The spatial extent of cis-HSNO from density matrices under an energy cap

HSNO is a chain H–S–N–O with dihedral angle τ (0° is cis), with z pointing from S to N and H in the yz plane on the +y side. It has S–H = 1.36 Å, S–N = 1.89 Å, O–N = 1.17 Å, ∠HSN = 96°, ∠ONS = 116° and τ = 0°. Ĥ is the Coulomb Hamiltonian of 8 electrons (24 more are frozen) in 8 orbitals: 2a″² 12a′² 3a″² 13a′² of Hartree–Fock (RHF) in cc-pVDZ, and the 4 virtual combinations closest to the STO-3G space. Its rounded integrals define a finite-basis problem, not the continuum one. Energies are in mEh, with totals counted from E(RHF) = −527.327 Eh. The Fock levels are 2a″ −649 (55% on O), 12a′ −533 (65% on S), 3a″ −400 (94% on S), 13a′ −394, 4a″ 141 (58% on N), 14a′ 219 (53% on S), 15a′ 383 (50% on H) and 16a′ 787 (53% on N). Percentages are uncertified weights of orbitals on atoms and, below, of vectors in excitations i → a of the RHF determinant (only the largest are listed).

ψ is the lowest of 900 ¹A′ states (in Cs), and A is the spatial extent, Σr² over the 8 active electrons, about the centre of nuclear charge (in a₀²). Operators are projected on these states. Enclose ⟨A⟩ in ψ by semidefinite programs over the 583 elements of the one- and two-electron density matrices, given the electron number N, the spin S and an upper bound U on the energy. Bounds are rounded outwards. Widths are taken from the printed bounds; other table entries, intermediate steps and diagnostics use unrounded values.

The one-electron matrix of A has the rounded eigenvalues 5.33, 5.56, 6.47, 8.15, 8.88, 9.3, 10.61, 11.54. Filling the unrounded ones from either end with 4 pairs gives A₋ = 51 ≤ A ≤ A₊ = 80.7. Shell by shell, RHF gives 2×8.383 (2a″) + 2×9.772 (12a′) + 2×9.107 (3a″) + 2×9.144 (13a′) ≈ 72.81. Every state has ⟨O†O⟩ ≥ 0 for O ~ aa (D), a†a† (Q) and a†a (G), and ⟨O†O + OO†⟩ ≥ 0 for aaa (T1) and a†aa (T2). For O ~ a†a that keep its spin and spatial symmetry, the eigenstate ψ also obeys 13 Brillouin equations ⟨[Ĥ, O]⟩ = 0 (B) and, being the lowest, stability, ⟨[O†, [Ĥ, O]]⟩ ≥ 0 (St). So ⟨A⟩ lies between the extremes of A over all density matrices that pass these tests and have ⟨Ĥ⟩ ≤ U; no gap is needed. With U = −71.95, from full CI, verified dual solutions give these intervals, whose widths are in units of 0.446, the distance from RHF's 72.814 to the uncertified true 72.368:
conditions | largest block | seconds | energy ≥ | ⟨A⟩ | width
D and occupations ≤ 2 | 21 | 1.5 | −2924 | [53.6, 80.7] | 61
DQ | 21 | 1.7 | −1346 | [61.4, 75.8] | 32
DQG | 34 | 4.4 | −79.0 | [71.4, 73.2] | 4.0
DQG + B | 34 | 3.6 | −79.0 | [71.93, 72.56] | 1.4
DQG + T1 + T2 | 260 | 130 | −72.27 | [72.18, 72.54] | 0.81
DQG + T1 + T2 + B | 260 | 120 | −72.27 | [72.30, 72.42] | 0.27

B removes 65% of the DQG width. It cannot raise the energy bound, since the relaxed set is closed under orbital rotations. T1 and T2 take the distance from that bound to U from 7.05 to 0.32, for which a square-root law predicts a width of 1.8×√(0.32/7.05) ≈ 0.38; it is 0.36. Keeping occupations between 0 and 2, DQG + B gives [71.78, 72.61] without D, [71.4, 72.7] without Q and [61.8, 73.6] without G.

On states of this N and S, with the squares O†O sorted by O's spin, the DQG certificates read, with rounded multipliers, A − 71.4 ⪰ 0.0604(U − Ĥ) + squares, whose mean in ψ includes 67% from singlet G, 12% from triplet G and 8.4% from singlet D; and 73.2 − A ⪰ 0.0578(U − Ĥ) + squares, whose mean in ψ includes 66% from singlet G, 14% from triplet G and 9.3% from singlet D. DQG's extreme one-electron density matrices (uncertified) differ most in:
element | of A | at the minimum | in ψ | at the maximum
2a″–4a″ | 2.46 | −0.125 | −0.043 | 0.042
12a′–14a′ | 1.04 | −0.104 | −0.024 | 0.039
12a′–15a′ | 1.37 | −0.023 | 0.025 | 0.075
4a″ | 7.33 | 0.141 | 0.099 | 0.087
The minimum has |⟨[Ĥ, O]⟩| = 150 for the rotation of 2a″ into 4a″, and a violated doublet T2 condition, led by a†(14a′) a(14a′) a(13a′). The maximum has |⟨[Ĥ, O]⟩| = 150 for the rotation of 2a″ into 4a″, and a violated doublet T2 condition, led by a†(4a″) a(4a″) a(2a″).

Looser caps give these intervals, beside the extremes over genuine states under the same cap:
cap U | all ¹A′ states (uncertified) | DQG | DQG + B | DQG + B + St
none | – | [A₋, 80.7] | [54.4, 76.5] | [61.4, 74.1]
0 (RHF) | [69.6, 74.9] | [69.3, 75.0] | [70.7, 73.0] | [70.7, 73.0]
−68.7 (CISD) | [71.8, 72.9] | [71.2, 73.3] | [71.84, 72.60] | [71.84, 72.60]
−71.95 (full CI) | [72.341, 72.394] | [71.4, 73.2] | [71.93, 72.56] | [71.93, 72.56]

Under the RHF and CISD caps, DQG + B gives a narrower interval than perfect knowledge of which density matrices belong to states would. With no cap, B and St leave 43% of DQG's interval, and B alone 74%. The RHF value, 72.814, is first excluded by DQG + B, and DQG + T1 + T2 + B proves that correlation in this space lowers ⟨A⟩ by 0.39 to 0.52 a₀².